Zero-point energy of ¹⁴N¹⁶O from local energies

The ²Π state of ¹⁴N¹⁶O, not rotating and with electron spin ignored, is modelled in cm⁻¹ on the whole line by

H = −14.11 d²/dx² + V, V = 64100y² + 1000y⁴, y = 1 − e⁻ˣ < 1.

Here x = 2.5(r − 1.156) for a bond length r in Å, and the reduced mass 7.4664 u gives the kinetic coefficient K = 14.11. V was fitted to CCSD(T)/def2-TZVPP energies from 0.98 to 1.43 Å (rms error 9 cm⁻¹ about its unrounded minimum) and made to keep a single well outside that range; the rounded numbers define H.

Enclose the lowest eigenvalue E₀, and test the spectroscopic formulas for ¹⁴N¹⁶O against it. All claims are about this model, not about experiment.

Bounds, including any figure marked "at least", are rounded outwards (lower ones down, upper ones up). Slacks and percentages come from the printed numbers.

Expanding, V = 64100(x² − x³ + 0.5989x⁴ + …). Perturbation theory then gives levels Y₀₀ + ωₑ(v + ½) − ωₑxₑ(v + ½)², with ωₑ = 2√(14.11·64100) = 1902.052576, ωₑxₑ = 13.779813 and Dunham's constant Y₀₀ = 0.082547.

A Morse curve D(y − η)² has levels (2v + 1)√(KD)(1 − η) − K(v + ½)². With D = 64110 and η = 0, V minus that curve is about −10y² + 1000y⁴, which is at least −0.03 (lowest at y = 0.071). So

E₀ ≥ √(14.11·64110) − 14.11/4 − 0.03 ≥ 947.54.

For A = d/dx + W(y), H = K A†A + U with U = V − KW² + K(1 − y)dW/dy, so E₀ ≥ min U. A linear W repeats the Morse comparison. A term wy² in W keeps U bounded below for |w| < √(1000/14.11) = 8.42. Take

W = −0.5 + 67.409y,
U ≈ 947.613 − 15.46y² + 1000y⁴.

U has minima 947.554 at y = −0.088 and 947.554 at y = 0.088, so E₀ ≥ 947.55. That removes 8.1% of the Morse bound's slack. It is still 0.11 under the best upper bound below, 947.662998. In an uncertified grid solution the discarded K⟨A†A⟩ accounts for 3.5×10⁻⁵ cm⁻¹, and the rest is the mean of U above the bound.

From above, take φ = exp(−66.9x − 67.4e⁻ˣ). Integrating by parts, 134.8⟨yⁿ⁺¹⟩ = (1 − n)⟨yⁿ⟩ + n⟨yⁿ⁻¹⟩, so ⟨y⟩ = 0.007418, ⟨y²⟩ = 0.007418397626, ⟨y³⟩ = 5.503×10⁻⁵ and ⟨y⁴⟩ = 0.0001642814. The kinetic energy is 14.11·66.9/2, and

E₀ ≤ ⟨H⟩ ≈ 471.9795000 + 475.5192878 + 0.1642814, at most 947.663070.

The local energy Hφ/φ ≈ 947.49 + 1.656y² + 1000y⁴ has variance σ² = 0.32337. Also V ≥ 64000y², which puts E₁ above 2819. Temple's inequality, E₀ ≥ ⟨H⟩ − σ²/(E₁ − ⟨H⟩), then lowers ⟨H⟩ by 0.32337/(2819 − 947.663070) ≈ 0.0001728, to E₀ ≥ 947.662896.

Now multiply φ by a polynomial F(y). Any positive ψ gives Barta's bound E₀ ≥ min Hψ/ψ, which is the factorization with W = −ψ′/ψ; a linear program chooses F for it. Temple's bound uses the F of lowest energy (Ritz's). Each slack is the distance below 947.662998, relative to the anharmonic shift |E₀ − ωₑ/2| = 3.36.

degree ≤ | Barta | slack | Temple | slack | Ritz (upper) | time
0 | 947.48 | 5.4% | 947.662896 | 0.0030% | 947.663070 | 200 ms
2 | none better | – | 947.662967 | 0.00092% | 947.663008 | 300 ms
4 | 947.55 | 3.4% | 947.662996 | 6.0×10⁻⁵% | 947.662998 | 500 ms
6 | 947.6606 | 0.071% | 947.662997 | 3.0×10⁻⁵% | 947.662998 | 600 ms
8 | 947.662936 | 0.0018% | 947.662997 | 3.0×10⁻⁵% | 947.662998 | 1.2 s

Barta's certificate for degree ≤ 6 is F = 1 + 0.0001164y − 0.006172y² − 0.0016y³ − 0.133y⁴ − 0.101y⁵. Its local energy dips to 947.66064 at y = −0.161, 947.66063 at y = −0.010 and 947.66063 at y = 0.129, while φ has an rms width of 0.086 in y. Sturm's theorem shows that neither F nor (H − 947.6606)(Fφ)/φ has a root with y ≤ 1.

Barta's bound passes Temple's for φ alone at degree 8. For ¹⁴N¹⁶O the best enclosure is 947.662997 ≤ E₀ ≤ 947.662998 cm⁻¹. Hence ωₑ/2 = 951.03 is too high by at least 3.3, ωₑ/2 − ωₑxₑ/4 = 947.5813 is too low by at least 0.081 and ωₑ/2 − ωₑxₑ/4 + Y₀₀ = 947.663882 is too high by at least 0.00088.

Gaps and ratios use the printed bounds unless stated. Intermediate decimals and uncertified values are each rounded from full precision, but the tested formulas use the printed constants. The final lower bound is the table's at degree 6, and the worked certificates are lower rungs.